Searching for the best lower bound from a fixed number of operators: 4 electrons in 3 orbitals of the molecule N=C1NC1N with its H6–N1–C2–N3 dihedral at 100°

The molecule C₂H₅N₃ (SMILES N=C1NC1N, with its heavy atoms numbered from the left), turned about its N1–C2 bond so that the dihedral H6–N1–C2–N3 is 100° (from 176°). Bond lengths in Å: N1–C2 1.24. We keep 4 electrons in 3 localized RHF/6-31G orbitals, and freeze the other 34. Filled in the mean field: 1 = sp(N3), 2 = sp(N1) − sp(C2). Empty: 3 = π*(N1–C2).

Let a_p and b_p remove an up and a down electron from orbital p, and E_pq = a_p†a_q + b_p†b_q. Then H = Σ h_pq E_pq + ½ Σ (pq|rs) (E_pq E_rs − δ_qr E_ps) is defined by these rounded integrals, with h_pq = h_qp and (pq|rs) = (qp|rs) = (rs|pq). Any others are set to zero. That can drop small repulsion integrals. With that and the rounding, this H is only a model of the active space. Energies are in millihartree.
h11 = −1670, h22 = −1534, h33 = −1168, h12 = 32, h13 = −24, h23 = −8
(11|11) = 673, (11|22) = 228, (11|33) = 349, (22|22) = 590, (22|33) = 456, (33|33) = 526
(12|12) = 5, (13|13) = 56, (23|23) = 104
(11|12) = 8, (11|13) = 114, (11|23) = 54, (22|12) = 11, (22|13) = −55, (22|23) = −91, (33|12) = −11, (33|13) = −46, (33|23) = 32
(12|13) = 9, (12|23) = −20

E₀ is the lowest energy of this finite-basis H for 4 electrons with total spin 0. ⟨H⟩ is linear in the moments γ_pq = ⟨E_pq⟩ and Γ(pq|rs) = ⟨E_pq E_rs⟩ − δ_qr γ_ps, the spin-free one- and two-electron reduced density matrices (RDMs). As H is real, we can take the state to be real, with γ_pq = γ_qp and Γ(pq|rs) = Γ(rs|pq) = Γ(qp|sr). Minimizing ⟨H⟩ over all values of the moments that meet a chosen set of necessary conditions is a semidefinite program, and gives a lower bound (the variational 2-RDM method, or bootstrap).

Our operators are the excitations E_pq, the triplet excitations M_pq = √6 b_p†a_q, the singlet pairs S_pq = b_q a_p + b_p a_q, the triplet pairs T_pq = √6 a_q a_p, the hole pairs S† and T†, and c_p = √2 a_p and c†. The square roots only clear fractions. Averaging a state over all directions of its spin leaves γ and Γ unchanged, so we always do so, for trial states too. Then γ and Γ determine the averages of our operators' products. Normal ordering gives
⟨M_pq†M_rs⟩ = 3δ_pr γ_qs − Γ(qp|rs) − 2Γ(qs|rp)
⟨S_pq†S_rs⟩ = Γ(pr|qs) + Γ(ps|qr)
For holes, add 2δ_pq w_rs + 2δ_rs w_pq − δ_ps w_rq − δ_rq w_ps to each Γ(pq|rs), where w = δ − γ.

The N-representability conditions that we impose are:
- Sum rules, two for the number of electrons and one for the total spin: R = Σ γ_pp − 4, R_pq = Σ_r Γ(pq|rr) − 3γ_pq and V_pq = Σ_r Γ(pr|rq) are zero.
- Box bounds: 0 ≤ γ_pp ≤ 2, 0 ≤ Γ(pp|qq) ≤ 4, and any other γ is within ±1 and Γ within ±2.
- ⟨A†A⟩ ≥ 0 for each single operator A above.
- The square O†O has ⟨O†O⟩ ≥ 0 for every real combination O of the operators in a chosen basis, so that their moment matrix ⟨A†B⟩ is positive semidefinite. It has a block for each type of operator, and the constant 1 counts as type E. Complete blocks give the P (S, T), Q (S†, T†) and G (E, M) conditions. With only two holes, Q alone would already be exact.

This H is small enough to diagonalize, so we do that first. To make a trial state, we take the main kets of the exact lowest state, and optimize and round their amplitudes. This trial state, which we don't normalize, gives an upper bound. In its kets, pq creates the singlet pair a_p†b_q† + a_q†b_p†, and pp creates a_p†b_p†.
ψ = 200|11 22⟩ − 21|11 33⟩ − 7|22 33⟩ + 5|11 23⟩
Its energy is U ≈ −4255.653, and its correlation energy, counted from its first ket, is 12.7. The orbitals hold 2.00, 1.98 and 0.03 electrons, each rounded separately. By the gap we mean U minus the lower bound, and by a gain or loss a rise or fall of the lower bound. We also solve with complete blocks beforehand, and use that bound and E₀ to judge our progress and decide when to stop.

We start with an empty basis. The bound is then −6367.

We may add 13 operators, and want the smallest gap. We first choose them greedily. At each step we look for single operators or small groups that would rule out the current minimizer, and shortlist them, mainly by cheap estimates that use ψ. We try each candidate by solving again, and keep the one that raises the bound most per operator. Those that we show or work through are picked afterwards: the winner, and a sample that favours large gains and violations. Choices are made before rounding, and ties or very near ties are broken arbitrarily. Gains, losses and computed bounds follow from the rounded gaps, so a very small gain or loss shows as zero. Moments, matrix entries, weights and other diagnostics are each rounded from unrounded values, so they can disagree in the last digits, or show as zero when small. Numbers are computed in floating point unless they are called proved. Proved bounds are rounded outwards, and the windows between them come from the printed numbers, as do percentages. By the minimizer we mean the optimal moments, taken near their analytic centre if they aren't unique.

In tables, O combines the new operators, and perhaps some already in the basis, so that its square has a negative average at the minimizer.

Steps 1 to 3, showing only what we keep:
step | gap | add | O | ⟨O†O⟩ | in ψ | gain
1 | 2111 | M11, M13, M22, M23 | M13 + M23 − 0.7 M11 + 0.7 M22 | −40 | 0.1 | 1592
2 | 519 | M32 | M23 − 0.6 M32 | −5.0 | 1.5 | 196
3 | 323 | M21 | M13 − M21 | −12 | 0.1 | 194

Step 4. The gap is 129.3. We try 22 candidates, and show 10.
The off-diagonal moments that lower the minimizer's energy most, relative to ψ, are Γ(13|13) = −2 (−0.07 in ψ; coefficient 56 in ⟨H⟩, counting every term with this moment), Γ(22|23) = 0.13 (0.05 in ψ; coefficient −182 in ⟨H⟩) and Γ(12|12) = −2 (0.01 in ψ; coefficient 5 in ⟨H⟩).
add | O | ⟨O†O⟩ | in ψ | gain
E12, E21 | E12 + E21 | −3.9 | 0.04 | 9.6
E12, E23 | E12 − E23 | −0.33 | 0.027 | 7.9
E13, E31 | E13 + 0.6 E31 | −1.7 | 0.63 | 95.1
M12 | M12 − M21 | −12 | 0.1 | 19.0
M31 | M13 − 0.6 M31 | −5.0 | 1.9 | 104.6
S11, S22 | S11 + S22 | −0.31 | 8.0 | 0.3
S11, S33 | S33 + 0.6 S11 | −3.2 | 1.3 | 83.4
S11†, S22† | S11† + S22† | −8.0 | 0.08 | 10.0
S11†, S22†, S33† | S11† + 0.8 S22† + 0.5 S33† | −10 | 0.6 | 121.5
S11†, S33† | S11† + 0.6 S33† | −3.4 | 1.3 | 109.3
We keep M31, which moves an electron from sp(N3) to π*(N1–C2) and flips its spin.

The dual solution is a certificate: it writes ⟨H⟩ as the bound plus nonnegative terms, such as weighted squares. A term's slack is its value in ψ, so the slacks add up to the gap and show where the bound, or ψ, falls short. In a tight certificate, an operator's square can therefore have a large weight only if the operator nearly annihilates ψ. A certificate's split into squares isn't unique, so squares that we quote in different places can come from different splits.

Step 5. The gap is 24.67. We try 18 candidates, and show 8.
Terms with most slack, taking at most one from each block: 5.0(2 + Γ(12|12)) has 10; the square of M21 − 0.51 M23 − 0.24 M22 + 0.19 M32 + … with weight 51 has 10.
(a) The minimizer has Γ(12|12) = −2 (0.01 in ψ; coefficient 5 in ⟨H⟩), γ11 = 1.95, γ22 = 1.92, Γ(11|11) = 1.90 and Γ(22|22) = 1.86. For O = S11† + S22†,
⟨O†O⟩ = [4 − 4γ11 + 2Γ(11|11)] + [4 − 4γ22 + 2Γ(22|22)] + 4Γ(12|12) = 0.00 + 0.04 − 8.00 = −7.96, against 0.08 in ψ.
Adding S11† and S22† would constrain Γ(12|12), whose box-bound term has slack 10.0. They gain 10.00.
(b) The minimizer has Γ(11|22) = 3.79 and Γ(12|21) = −1.82. For O = M12 − M21,
⟨O†O⟩ = [3γ22 − 2Γ(11|22) − Γ(12|21)] + [3γ11 − 2Γ(11|22) − Γ(12|21)] + 6Γ(12|12) = 0.00 + 0.09 − 12.00 = −11.91, against 0.1 in ψ.
Adding M12 would constrain Γ(12|12), whose box-bound term has slack 10.0. It gains 21.88.
Gains from other candidates: E12 and E21 → 9.42; E12 and E23 → 5.56; S11 and S22 → 0.58; S11, S22 and S23 → 1.77; S11, S22 and S33 → 6.50; S13† and S22† → 9.28.
We keep M12, which moves an electron from sp(N1) − sp(C2) to sp(N3) and flips its spin. Since M12 puts an electron into the nearly full sp(N3), it nearly annihilates ψ, and its square averages to only 0.0073 there. The new certificate has M12 in the square of M13 − 0.94 M12 + 0.85 M22 + 0.024 M21 + …, with weight 36, and its cross terms with M12 supply all of the coefficient 5 of Γ(12|12) in ⟨H⟩.

If a square averages to −v at the minimizer, forcing it up to zero should raise the bound by about kv²/2, where k is its stiffness. A new operator often gains more than that, since it allows other squares too. One extra solve gives the stiffness of every square: 1/k = gᵀ(∇²Φ)⁻¹g, where g is the gradient of that average with respect to the independent moments, and Φ = −μ Σ log det is the interior-point solver's barrier, summed over the blocks and scalar inequalities, at the central path's point with μ = gap/200. These estimates can be a poor guide, so we leave them out at steps where box bounds account for much of the gap, and out of a step's table, or its set of worked examples, if that has an estimate far above the gap.

Step 6. The gap is 2.793. We try 13 candidates, and show 8.
(a) The minimizer has Γ(11|13) = −0.029 (0.000 in ψ; coefficient 228 in ⟨H⟩) and Γ(11|11) = 1.975 (1.998 in ψ). For A = S11† and B = S13†,
⟨A†A⟩ = 4 − 4γ11 + 2Γ(11|11) = 0
⟨A†B⟩ = −2γ13 + 2Γ(11|13) = −0.010, ⟨B†B⟩ = 2 − γ11 − γ33 + Γ(11|33) + Γ(13|31) = 0.002
So O = A + 0.9B has ⟨O†O⟩ = −0.016, against 0.0048 in ψ.
Adding S11† and S13† would give the enlarged matrix the lowest eigenvalue −0.0090, whose eigenvector's square has stiffness 14000, which suggests a gain of 0.57. They gain 0.699.
(b) The minimizer has Γ(11|11) = 1.975 (1.998 in ψ). For A = S11† and B = S22†,
⟨A†A⟩ = 4 − 4γ11 + 2Γ(11|11) = 0
⟨A†B⟩ = 2Γ(12|12) = −0.0060, ⟨B†B⟩ = 4 − 4γ22 + 2Γ(22|22) = 0.026
So O = A + 0.2B has ⟨O†O⟩ = −0.0014, against 0.012 in ψ.
Adding S11† and S22† would give eigenvalue −0.0013 and stiffness 40000, so we expect 0.034. They gain 0.060.
(c) The minimizer has Γ(11|11) = 1.975 (1.998 in ψ) and Γ(13|13) = −0.14 (−0.07 in ψ; coefficient 56 in ⟨H⟩). For A = S11† and B = S33†,
⟨A†A⟩ = 4 − 4γ11 + 2Γ(11|11) = 0
⟨A†B⟩ = 2Γ(13|13) = −0.29, ⟨B†B⟩ = 4 − 4γ33 + 2Γ(33|33) = 3.92
So O = A + 0.1B has ⟨O†O⟩ = −0.019, against 0.017 in ψ.
Adding S11† and S33† would give eigenvalue −0.021 and stiffness 6700, so we expect 1.5. They gain 2.589.
Gains from other candidates: S11†, S22† and S33† → 2.738; S11† and S23† → 0.026; S22† and S23† → 0.243; S22† and S33† → 2.535; S23† and S33† → 0.061.
We keep S11† and S33†. To see why S11† and S33† go together, note that S11†|22 33⟩ = S33†|11 22⟩. These kets have amplitudes −7 and 200 in ψ, so they cancel in S11† + 0.035 S33†. Its square averages to 0 in ψ, against 0.0048 for S11† alone. The new certificate has S33† in the square of S11† + 0.04 S33†, with weight 295, and its cross terms with S33† supply 44 of the coefficient 56 of Γ(13|13) in ⟨H⟩.

With 10 operators added, the bound is −4255.857 and the gap is 0.204. We stop here, because the gap is already small enough. From now on we allow only 10 operators, instead of 13.

Later choices can make earlier ones redundant, so we next try swaps. We take out each of the added operators in turn, try up to 20 likely others in its place, and list the best of them. For up to seven rounds we make the best swap, unless it gains very little. After the first round, a table may show only the best swap and a random sample of the others.

Swap 1. The gap is 0.204.
take out | gap without it | put in | gap then
M11 | 642 | M33 | 0.204
M12 | 19.04 | S22† | 6.78
M13 | 259.5 | S13† | 1.636
M21 | 13.88 | S22† | 1.267
M22 | 492 | M33 | 0.204
M23 | 381 | S22† | 186.0
M31 | 1.152 | S13† | 0.293
M32 | 197.5 | S22† | 0.357
S11† | 2.793 | S22† | 0.258
S33† | 2.793 | S13† | 2.094
These swaps would gain very little, if anything, so we stop.

A greedy search favours the blocks that it has already opened. So for each block that lacks more than 3 operators at the start, we also try filling it first, and using the others only once it stops gaining. In both stages we undo any last steps that gain little per operator. These are the operators picked, with the gap after each:
Block E first: E12, E13, E23 and E33 → 1241; E11, E22 and E32 → 168.7; E31 → 28.46; E21 → 17.13.
Block M first: we end with the same operators as the greedy search.
Block S first: S11 and S13 → 1615; S22, S23 and S33 → 685; S12 → 144.0; S11† and S13† → 117.8; S23† → 78.0; S22† → 9.09.
Block S† first: S11† and S13† → 1335; S12†, S22† and S23† → 307; S33† → 0.055.
We also try a beam search, with a tighter shortlist. It extends each basis by only its most promising candidates, and keeps the best four such bases of each size, counting those with equal gaps as one. It ends with the same operators as the greedy search.

We can also work downwards, by completing blocks and then repeatedly dropping the new operators that the certificate needs least, until few enough are left:
blocks completed | new operators | gap with them all | left after pruning | gap
all | 43 | 0.055 | M13, M23, M32, M33, S11†, S12†, S13†, S22†, S23†, S33† | 0.055

The best choice that we kept is S11†, S12†, S13†, S22†, S23† and S33†, with a gap of 0.055 against the greedy 0.204. It has 2 operators in common with the greedy choice.

Completing every block, which gives all of P, Q and G, would leave a gap of 0.055. Adding the T1 and T2 conditions as well, ⟨O†O + OO†⟩ ≥ 0 for every cubic O, would leave 0.055.

For a proof in whole numbers, we take the conditions that we chose, and leave out operators or split blocks wherever that loses little. We then search for whole numbers near their sum-of-squares certificate for 100⟨H⟩, by lattice reduction and simulated annealing, having found nothing good enough for 20⟨H⟩ or 40⟨H⟩. Each Gram matrix Z below is given by its lower triangle. It is positive semidefinite, since in Gaussian elimination every pivot is positive, and so Σ Z_AB ⟨A†B⟩ ≥ 0.

S12†: 46188
S11†: −1050 39569
S13†: 1550 8000 30166
S23†: −1450 450 −2000 26966
S22†: −900 125 −1000 −6150 26544
S33†: 0 1400 0 0 2600 318
Pivots: 46188, 39545, 28481, 26771, 25032, 0.008

Sum rules: 11698 R − 18644 R11 + 1800 R12 − 8100 R13 − 4744 R22 + 7700 R23 + 23378 R33 − 26844 V11 + 4000 V12 − 1100 V13 − 18844 V22 − 1300 V23 + 2278 V33
Subtract the averages of all these from 100⟨H⟩. For example, these coefficients of 100⟨H⟩ split as follows:
γ23: −1600 = 21500 (S†) − 23100 (sum rules)
Γ(11|23): 10800 = 3100 (S†) + 7700 (sum rules)
Γ(12|21): 500 = 46188 (S†) − 45688 (sum rules)
Γ(12|31): 1800 = 3100 (S†) − 1300 (sum rules)
Γ(13|13): 5600 = 5600 (S†)
Γ(13|31): 5600 = 30166 (S†) − 24566 (sum rules)
Γ(22|23): −18200 = −24600 (S†) + 6400 (sum rules)
Γ(23|23): 10400 = 10400 (S†)
The remainder is −425572 + 40γ33 + 8Γ(33|33), which by the box bounds is at least −425572.
So E₀ ≥ −425572/100. The computed bound was −4255.708, so this shorter proof gives up 0.012.

With the trial state, we have proved −4255.720 ≤ E₀ ≤ −4255.652, a window of 0.068, or 0.54% of ψ's correlation energy. Our earlier diagonalization gave E₀ ≈ −4255.708, so the lower bound is off by 0.012 and the upper by 0.056.